Bazley against Temple for masses 3/2, 1 and 50 and charges −1, −1 and 6

In the 3D continuum (ħ = 1), three particles with masses 3/2, 1 and 50 and charges −1, −1 and 6 have
H = p₁²/3 + p₂²/2 + p₃²/100 + 1/r₁₂ − 6/r₁₃ − 6/r₂₃.
E is the bottom of the spectrum at zero total momentum.

Final and intermediate bounds are rounded outwards (lower ones down, upper ones up), with the masses around a fixed centre rounded up. Gaps come from the printed bounds.

1. Bazley's projection. Since p₃² = (p₁ + p₂)² = p₁²/3 − p₂²/2 + (3/2)((2/3)p₁ + p₂)², the kinetic energy is at least that of masses 1.49 and 1.02 around a fixed centre. Without 1/r₁₂ the ground state is exp(−8.94r₁₃ − 6.12r₂₃), at −26.82 − 18.36 = −45.18, and the next level is 13.77 higher. That alone gives E ≥ −45.18. The bare ground state has ⟨r₁₂⟩ = 3/17.88 + 3/12.24 − (3·8.94² + 7·8.94·6.12 + 3·6.12²)/(2·15.06³) ≤ 0.3053, so by Cauchy–Schwarz 1/r₁₂ is at least 1/0.3053 times its projector. That lifts this one state and leaves the next level where it is.
E ≥ −45.18 + min(1/0.3053, 13.77) ≥ −41.905. It also shows that H's second level is at least −31.41.

2. Unscreened exponents. For ψ = exp(−8.74r₁₃ − 5.88r₂₃),
Hψ/ψ = −6578903/150000 + 11/(7500r₁₃) − 0.0024/r₂₃ + 1/r₁₂ − 1.027824·cos θ, with θ the angle at 3.
1/r₁₃ has mean and standard deviation 8.74, and 1/r₂₃ has 5.88; cos θ has mean 0 and variance 1/3. These are independent. Particle 2's cloud has the potential 1/r − (5.88 + 1/r)e^(−11.76r), and ⟨1/r₁₂²⟩ = ∫k dk/((1 + k²/305.5504)(1 + k²/138.2976))².
⟨1/r₁₂⟩ = 8.74·5.88·(8.74² + 3·8.74·5.88 + 5.88²)/14.62³ ≈ 4.360283
⟨1/r₁₂²⟩ = 2·51.3912²·110.962/41.8132² − 8·51.3912⁴·ln(8.74/5.88)/41.8132³ ≈ 32.69612, so Var(1/r₁₂) ≈ 13.684
⟨1/(r₁₂r₁₃)⟩ = 8.74²·5.88·20.5/14.62² ≈ 43.07837, so their covariance is about 4.9695
⟨1/(r₁₂r₂₃)⟩ = 5.88²·8.74·23.36/14.62² ≈ 33.02510, so their covariance is about 7.3866
⟨cos θ/r₁₂⟩ = 51.3912²/14.62³ ≈ 0.84515
H's mean is −6578903/150000 + (11/7500)·8.74 − 0.0024·5.88 + 4.360283, between −39.501 and −39.500, so E ≤ −39.500. Its variance, about ((11/7500)·8.74)² + (0.0024·5.88)² + 1.027824²/3 + 13.684 + (11/3750)·4.9695 − 0.0048·7.3866 − 2.055648·0.84515, is at most 12.28.
Temple's inequality, mean − variance/(second level − mean), gives E ≥ −39.501 − 12.28/(39.500 − 31.41) ≥ −41.019.

3. Screened exponents. For ψ = exp(−8.5r₁₃ − 5.4r₂₃),
Hψ/ψ = −1190323/30000 − 49/(300r₁₃) − 0.492/r₂₃ + 1/r₁₂ − 0.918·cos θ.
1/r₁₃ has mean and standard deviation 8.5, and 1/r₂₃ has 5.4.
⟨1/r₁₂⟩ = 8.5·5.4·(8.5² + 3·8.5·5.4 + 5.4²)/13.9³ ≈ 4.086637
⟨1/r₁₂²⟩ = 2·45.9²·101.41/43.09² − 8·45.9⁴·ln(8.5/5.4)/43.09³ ≈ 28.78665, so Var(1/r₁₂) ≈ 12.086
⟨1/(r₁₂r₁₃)⟩ = 8.5²·5.4·19.3/13.9² ≈ 38.97259, so their covariance is about 4.2362
⟨1/(r₁₂r₂₃)⟩ = 5.4²·8.5·22.4/13.9² ≈ 28.73590, so their covariance is about 6.6681
⟨cos θ/r₁₂⟩ = 45.9²/13.9³ ≈ 0.78448
H's mean is −1190323/30000 − (49/300)·8.5 − 0.492·5.4 + 4.086637, between −39.636 and −39.635, so E ≤ −39.635. Its variance, about ((49/300)·8.5)² + (0.492·5.4)² + 0.918²/3 + 12.086 − (49/150)·4.2362 − 0.984·6.6681 − 1.836·0.78448, is at most 11.97.
Temple's inequality gives E ≥ −39.636 − 11.97/(39.635 − 31.41) ≥ −41.092.

4. Retuned exponents, aimed at Temple's bound. For ψ = exp(−8.65r₁₃ − 5.7r₂₃),
Hψ/ψ = −202843/4800 − 181/(3000r₁₃) − 0.186/r₂₃ + 1/r₁₂ − 0.9861·cos θ.
1/r₁₃ has mean and standard deviation 8.65, and 1/r₂₃ has 5.7.
⟨1/r₁₂⟩ = 8.65·5.7·(8.65² + 3·8.65·5.7 + 5.7²)/14.35³ ≈ 4.258560
⟨1/r₁₂²⟩ = 2·49.305²·107.3125/42.3325² − 8·49.305⁴·ln(8.65/5.7)/42.3325³ ≈ 31.21317, so Var(1/r₁₂) ≈ 13.0778
⟨1/(r₁₂r₁₃)⟩ = 8.65²·5.7·20.05/14.35² ≈ 41.52577, so their covariance is about 4.68923
⟨1/(r₁₂r₂₃)⟩ = 5.7²·8.65·23/14.35² ≈ 31.38989, so their covariance is about 7.11610
⟨cos θ/r₁₂⟩ = 49.305²/14.35³ ≈ 0.822671
H's mean is −202843/4800 − (181/3000)·8.65 − 0.186·5.7 + 4.258560, between −39.583 and −39.582, so E ≤ −39.582. Its variance, about ((181/3000)·8.65)² + (0.186·5.7)² + 0.9861²/3 + 13.0778 − (181/1500)·4.68923 − 0.372·7.11610 − 1.9722·0.822671, is at most 9.963.
Temple's inequality gives E ≥ −39.583 − 9.963/(39.582 − 31.41) ≥ −40.803.

Result: −40.803 ≤ E ≤ −39.635. Relative to the trial state's total binding, 39.635, the gaps are 14.0% (no repulsion), 5.7% (Bazley), 3.5% (Temple, unscreened exponents), 3.7% (Temple, screened exponents) and 2.9% (Temple, retuned exponents). A large basis gives −39.682 (uncertified), 1.121 above the lower bound and 0.047 below the upper. By Eckart's inequality, the ground state's weight in exp(−8.5r₁₃ − 5.4r₂₃) is at least (39.635 − 31.41)/(40.803 − 31.41) ≥ 0.87.

Second case. Three particles with masses 3/2, 1 and 50 and charges −1/2, −1 and 6 have
H = p₁²/3 + p₂²/2 + p₃²/100 + 1/(2r₁₂) − 3/r₁₃ − 6/r₂₃.

1. Bazley's projection. Since p₃² = (p₁ + p₂)² = −p₁²/2 + p₂²/3 + (2/3)((3/2)p₁ + p₂)², the kinetic energy is at least that of masses 1.53 and 0.994 around a fixed centre. Without 1/(2r₁₂) the ground state is exp(−4.59r₁₃ − 5.964r₂₃), at −6.885 − 17.892 = −24.777, and the next level is 5.16375 higher. That alone gives E ≥ −24.777. The bare ground state has ⟨r₁₂⟩ = 3/9.18 + 3/11.928 − (3·4.59² + 7·4.59·5.964 + 3·5.964²)/(2·10.554³) ≤ 0.4246, so by Cauchy–Schwarz 1/(2r₁₂) is at least (1/2)/0.4246 times its projector.
E ≥ −24.777 + min((1/2)/0.4246, 5.16375) ≥ −23.600. It also shows that H's second level is at least −19.614.

2. Unscreened exponents. For ψ = exp(−4.37r₁₃ − 5.88r₂₃),
Hψ/ψ = −72568639/3000000 + 11/(15000r₁₃) − 0.0024/r₂₃ + 1/(2r₁₂) − 0.513912·cos θ, with θ the angle at 3.
1/r₁₃ has mean and standard deviation 4.37, and 1/r₂₃ has 5.88; cos θ has mean 0 and variance 1/3. These are independent. Particle 2's cloud has the potential 1/r − (5.88 + 1/r)e^(−11.76r), and ⟨1/r₁₂²⟩ = ∫k dk/((1 + k²/76.3876)(1 + k²/138.2976))².
⟨1/r₁₂⟩ = 4.37·5.88·(4.37² + 3·4.37·5.88 + 5.88²)/10.25³ ≈ 3.1200084
⟨1/r₁₂²⟩ = 2·25.6956²·53.6713/15.4775² − 8·25.6956⁴·ln(5.88/4.37)/15.4775³ ≈ 16.685663, so Var(1/r₁₂) ≈ 6.9512
⟨1/(r₁₂r₁₃)⟩ = 4.37²·5.88·16.13/10.25² ≈ 17.239586, so their covariance is about 3.6051
⟨1/(r₁₂r₂₃)⟩ = 5.88²·4.37·14.62/10.25² ≈ 21.024987, so their covariance is about 2.6793
⟨cos θ/r₁₂⟩ = 25.6956²/10.25³ ≈ 0.61312
H's mean is −72568639/3000000 + (11/15000)·4.37 − 0.0024·5.88 + (1/2)·3.1200084, between −22.641 and −22.640, so E ≤ −22.640. Its variance, about ((11/15000)·4.37)² + (0.0024·5.88)² + 0.513912²/3 + (1/4)·6.9512 + (11/15000)·3.6051 − 0.0024·2.6793 − 0.513912·0.61312, is at most 1.508.
Temple's inequality, mean − variance/(second level − mean), gives E ≥ −22.641 − 1.508/(22.640 − 19.614) ≥ −23.140.

3. Screened exponents. For ψ = exp(−4r₁₃ − 5.8r₂₃),
Hψ/ψ = −169873/7500 − 19/(75r₁₃) − 0.084/r₂₃ + 1/(2r₁₂) − 0.464·cos θ.
1/r₁₃ has mean and standard deviation 4, and 1/r₂₃ has 5.8.
⟨1/r₁₂⟩ = 4·5.8·(4² + 3·4·5.8 + 5.8²)/9.8³ ≈ 2.939218
⟨1/r₁₂²⟩ = 2·23.2²·49.64/17.64² − 8·23.2⁴·ln(5.8/4)/17.64³ ≈ 14.84356, so Var(1/r₁₂) ≈ 6.2046
⟨1/(r₁₂r₁₃)⟩ = 4²·5.8·15.6/9.8² ≈ 15.07372, so their covariance is about 3.3168
⟨1/(r₁₂r₂₃)⟩ = 5.8²·4·13.8/9.8² ≈ 19.33494, so their covariance is about 2.2875
⟨cos θ/r₁₂⟩ = 23.2²/9.8³ ≈ 0.57187
H's mean is −169873/7500 − (19/75)·4 − 0.084·5.8 + (1/2)·2.939218, between −22.681 and −22.680, so E ≤ −22.680. Its variance, about ((19/75)·4)² + (0.084·5.8)² + 0.464²/3 + (1/4)·6.2046 − (19/75)·3.3168 − 0.084·2.2875 − 0.464·0.57187, is at most 1.590.
Temple's inequality gives E ≥ −22.681 − 1.590/(22.680 − 19.614) ≥ −23.200.

4. Retuned exponents, aimed at Temple's bound. For ψ = exp(−4.2r₁₃ − 5.85r₂₃),
Hψ/ψ = −23.509875 − 0.116/r₁₃ − 0.033/r₂₃ + 1/(2r₁₂) − 0.4914·cos θ.
1/r₁₃ has mean and standard deviation 4.2, and 1/r₂₃ has 5.85.
⟨1/r₁₂⟩ = 4.2·5.85·(4.2² + 3·4.2·5.85 + 5.85²)/10.05³ ≈ 3.039496
⟨1/r₁₂²⟩ = 2·24.57²·51.8625/16.5825² − 8·24.57⁴·ln(5.85/4.2)/16.5825³ ≈ 15.85222, so Var(1/r₁₂) ≈ 6.6137
⟨1/(r₁₂r₁₃)⟩ = 4.2²·5.85·15.9/10.05² ≈ 16.24499, so their covariance is about 3.4791
⟨1/(r₁₂r₂₃)⟩ = 5.85²·4.2·14.25/10.05² ≈ 20.27887, so their covariance is about 2.4978
⟨cos θ/r₁₂⟩ = 24.57²/10.05³ ≈ 0.59472
H's mean is −23.509875 − 0.116·4.2 − 0.033·5.85 + (1/2)·3.039496, between −22.671 and −22.670, so E ≤ −22.670. Its variance, about (0.116·4.2)² + (0.033·5.85)² + 0.4914²/3 + (1/4)·6.6137 − 0.116·3.4791 − 0.033·2.4978 − 0.4914·0.59472, is at most 1.231.
Temple's inequality gives E ≥ −22.671 − 1.231/(22.670 − 19.614) ≥ −23.074.

Result: −23.074 ≤ E ≤ −22.680. Relative to the trial state's total binding, 22.680, the gaps are 9.2% (no repulsion), 4.1% (Bazley), 2.0% (Temple, unscreened exponents), 2.3% (Temple, screened exponents) and 1.7% (Temple, retuned exponents). A large basis gives −22.693 (uncertified). By Eckart's inequality, the ground state's weight in exp(−4r₁₃ − 5.8r₂₃) is at least (22.680 − 19.614)/(23.074 − 19.614) ≥ 0.88.